Is there a gap in a qubit chain with the moves 0001 ↔ 0010 and 0101 ↔ 1100?

Each site of an infinite chain has the states |0⟩, |1⟩, and H = Σhᵢ, where hᵢ acts on 4 consecutive sites as P₁ + P₂ + P₃, with orthogonal projectors on
P₁: |0001⟩ − |0010⟩
P₂: 2|0101⟩ − |1100⟩
P₃: |1110⟩
Bound Δ, the infimum of the positive spectrum over all finite defects and domain walls between zero-energy states.

All bounds are rounded outwards (lower ones down, upper ones up).

The moves conserve the count N(1). Up to period 3, the repeating patterns on which no term acts are 0, 1 and 011.

On 5 sites, h₁+h₂ splits the strings on which it acts into connected classes:
00001 00010 00100: [[1,−1,0], [−1,2,−1], [0,−1,1]]/2, eigenvalues 0, 1/2, 3/2
00011 00101 01100: [[5,−5,0], [−5,13,−4], [0,−4,2]]/10, characteristic polynomial x(5x² − 10x + 3), eigenvalues 0, (5 − √10)/5, (5 + √10)/5
01010 11000 (and 2 more with this spectrum): [[4,−2], [−2,1]]/5, eigenvalues 0, 1
01110 (and 2 more with this spectrum): 1
10101 11100: [[4,−2], [−2,6]]/5, characteristic polynomial 5x² − 10x + 4, eigenvalues (5 − √5)/5, (5 + √5)/5

On 7 sites, h₁+h₂+h₃+h₄ has these lowest classes:
the 11 strings connected to 0000011: eigenvalues 0, 0.0183, 0.163, 0.316, 0.407, …
0001101 0001110 0010101 0010110 0011100 0110001 0110010: [[5,0,−5,0,0,0,0], [0,15,0,−5,0,0,0], [−5,0,21,0,−4,−4,0], [0,−5,0,13,0,0,−4], [0,0,−4,0,12,0,0], [0,0,−4,0,0,7,−5], [0,0,0,−4,0,−5,7]]/10, characteristic polynomial 250x⁷ − 2000x⁶ + 6315x⁵ − 10050x⁴ + 8505x³ − 3660x² + 671x − 30, eigenvalues 0.0639, 0.350, 0.804, 1.09, …
the 9 strings connected to 0100011: eigenvalues 0.0232, 0.208, 0.397, 0.818, …
0101011 0101101 0111001 1100011 1100101 1101100: [[16,0,−4,−4,0,0], [0,8,0,0,−4,0], [−4,0,12,0,0,0], [−4,0,0,7,−5,0], [0,−4,0,−5,15,−4], [0,0,0,0,−4,2]]/10, characteristic polynomial 625x⁶ − 3750x⁵ + 8375x⁴ − 8600x³ + 4044x² − 704x + 8, eigenvalues 0.0122, 0.386, 0.716, 1.02, …
0101110 1100110: [[9,−2], [−2,1]]/5, characteristic polynomial 5x² − 10x + 1, eigenvalues (5 − 2√5)/5, (5 + 2√5)/5

Lower bounds. Let εₘ be the least nonzero level of m consecutive terms with open ends. Terms more than 3 apart commute, so their products are ≥ 0, and ‖h‖ ≤ 1. Squaring the block and adding its translates, as Knabe did, then gives Δ ≥ (mεₘ − 3²)/(m − 3), which no length below makes positive. A semidefinite program also looks for a γ for which H² − γH splits into positive m-term pieces and positive distant products, so Δ ≥ γ.
m | largest matrix | εₘ ≥ | in the class of | unknowns in the program | γ | seconds
4 | 11 | 0.0121 | 0101011 | 59 | fails (≈ −0.86) | 0.05
5 | 22 | 0.000722 | 00000011 | 245 | fails (≈ −0.56) | 0.1
6 | 38 | 0.000722 | 100000011 | – | not run | 0.04
7 | 76 | 0.00101 | 1000000011 | – | not run | 0.08
8 | 136 | 0.00139 | 10000000011 | – | not run | 0.2
9 | 262 | 0.00162 | 100000000011 | – | not run | 0.5

Upper bounds. H maps a finite defect in such patterns only to other shapes and positions of it, and any positive level among these is at least Δ (z is the Bloch phase per step, tried at ±1). A search of hundreds of defects for low levels gave these examples:
- …111 01111 000… and …111 0110101 000… form a closed class, which stays in place. On it 5H = [[11,−2], [−2,9]]. Here the lowest level is (10 − √5)/5 ≤ 1.553.
- …111 000… and …111 0101 000… form a closed class, which stays in place. On it 5H = [[6,−2], [−2,9]]. Here the lowest level is 1.
- …000 1 000… only hops, in steps of 1. On it 2H = 2 − z − z⁻¹. Its rank is 0 at z = 1 but 1 at z = −1. So a band rises continuously from zero, as about 0.50 times the squared change in wave number.

Hence Δ = 0, and no block of any length could give a positive bound.